Rydberg blockade on a king's graph with vacancies (28 atoms), at detuning Δ = 2

28 atoms sit on a square grid of spacing 1 (dots are empty):
  1  .  2  3  4  5
  .  6  7  8  9 10
 11  . 12 13 14 15
 16 17  .  . 18 19
 20 21 22  .  . 23
 24 25 26  . 27 28
A radius of 1.6 blockades 65 pairs. No such pair may be doubly excited. In units of half the Rabi frequency, H = −Σ σˣᵢ − Δk on the allowed configurations, where k counts excited atoms and Δ = 2. Bound the lowest energy E₀.

Bounds, including those on Hψ/ψ, ⟨k⟩ and the cliques' levels, are rounded outwards (lower ones down, upper ones up). Widths come from the printed bounds.

Keeping the blockade only inside the cliques {1,6}, {2,3,7,8}, {4,5,9,10}, {11,16,17}, {12,13}, {14,15,18,19}, {20,21,24,25}, {22,26}, {23,27,28} enlarges the space, which can only lower the energy. Each clique is then a superatom whose drive grows as √size, with lowest level −(2 + √(4 + 4×4))/2 > −3.237, −(2 + √(4 + 4×3))/2 = −3 and −(2 + √(4 + 4×2))/2 > −2.733, so E₀ ≥ −4×3.237 − 2×3 − 3×2.733 = −27.147.

Off-diagonal elements are ≤ 0, so E₀ ≥ min Hψ/ψ for any ψ > 0 (Barta). The N(k) configurations with k excitations leave at most F(k) atoms free to be excited. Take ψ = 0.95ᵏ. Then Hψ/ψ (last column) is lowest for an excited set that leaves the most free:
k | N | such a set | its free atoms | F | −k/0.95 − 2k − 0.95F ≥
0 | 1 | {} | {1…28} | 28 | −26.6
1 | 28 | {1} | {2,3,4,5,7…28} | 26 | −27.76
2 | 313 | {1,11} | {2,3,4,5,7,8,9,10,12,13,14,15,18…28} | 23 | −27.96
3 | 1816 | {1,11,27} | {2,3,4,5,7,8,9,10,12,13,14,15,18…22,24,25,26} | 20 | −28.16
4 | 5982 | {1,2,11,12} | {4,5,9,10,14,15,18…28} | 17 | −28.37
5 | 11,560 | {1,2,11,12,27} | {4,5,9,10,14,15,18…22,24,25,26} | 14 | −28.57
6 | 13,140 | {1,2,11,12,20,22} | {4,5,9,10,14,15,18,19,23,27,28} | 11 | −28.77
7 | 8535 | {1,2,11,12,20,22,27} | {4,5,9,10,14,15,18,19} | 8 | −28.97
8 | 2912 | {1,2,4,11,12,20,22,27} | {14,15,18,19} | 4 | −28.23
9 | 406 | {1,2,4,11,12,14,20,22,23} | {} | 0 | −27.48
So this ψ gives E₀ ≥ −28.97. From above, ψ = 1.5ᵏ weights the rows by N×2.25ᵏ, mostly k = 4 (2.0%), k = 5 (8.8%), k = 6 (22.6%), k = 7 (33.0%), k = 8 (25.3%) and k = 9 (7.9%). The unrounded weights give ⟨k⟩ ≥ 6.936, so E₀ ≤ −(2 + 2/1.5)⟨k⟩ ≤ −23.12.

Now let ψ be any function of k. Barta gives E₀ ≥ −28.54 if every ratio r(k) = ψ(k+1)/ψ(k) has F(k)r(k) ≤ 28.54 − 2k − k/r(k−1). Rounding each down:
  r(0) = 28.54/28 → 1.019
  r(1) = (28.54 − 2 − 1/1.019)/26 → 0.983
  r(2) = (28.54 − 4 − 2/0.983)/23 → 0.978
  r(3) = (28.54 − 6 − 3/0.978)/20 → 0.973
  r(4) = (28.54 − 8 − 4/0.973)/17 → 0.966
  r(5) = (28.54 − 10 − 5/0.966)/14 → 0.954
  r(6) = (28.54 − 12 − 6/0.954)/11 → 0.931
  r(7) = (28.54 − 14 − 7/0.931)/8 → 0.877
  r(8) = (28.54 − 16 − 8/0.877)/4 → 0.854
and finally 28.54 − 18 − 9/0.854 ≈ 0.0014 ≥ 0. This is a tridiagonal eigenproblem with squared off-diagonals (k+1)F(k) = 28, 52, 69, 80, 85, 84, 77, 64, 36. Rayleigh's upper bound replaces F(k) by its mean (k+1)N(k+1)/N(k), giving 28, 2²×313/28 ≈ 44.7, 3²×1816/313 ≈ 52.2, 4²×5982/1816 ≈ 52.7, 5²×11560/5982 ≈ 48.3, 6²×13140/11560 ≈ 40.9, 7²×8535/13140 ≈ 31.8, 8²×2912/8535 ≈ 21.8, 9²×406/2912 ≈ 11.3.

Barta's and Rayleigh's bounds, each optimized separately, with parameters counted after symmetry and widths relative to the 6.6065 that driving provably gains below −18:
  ψ(k), from the two tridiagonal eigenvalues (9 parameters): [−28.5345, −23.1803], 81%
  a factor per excited atom (27 parameters, 0.9 s): [−26.3719, −24.5046], 28%
  × a function of k (35 parameters, 1 s): [−26.2719, −24.5073], 27%
  × a factor per free atom (57 parameters, 21 s): [−25.1030, −24.5951], 7.7%
  eigenvector (all 44,693 configurations, 0.3 s): [−24.6066, −24.6065]

Eigenvectors also give E₀ ≥ −22.8897 at Δ = 1.75 and −26.3871 at 2.25. By concavity in Δ, the ground state's ⟨k⟩ lies between 4(24.6065 − 22.8897) = 6.8672 and 4(26.3871 − 24.6065) = 7.1224.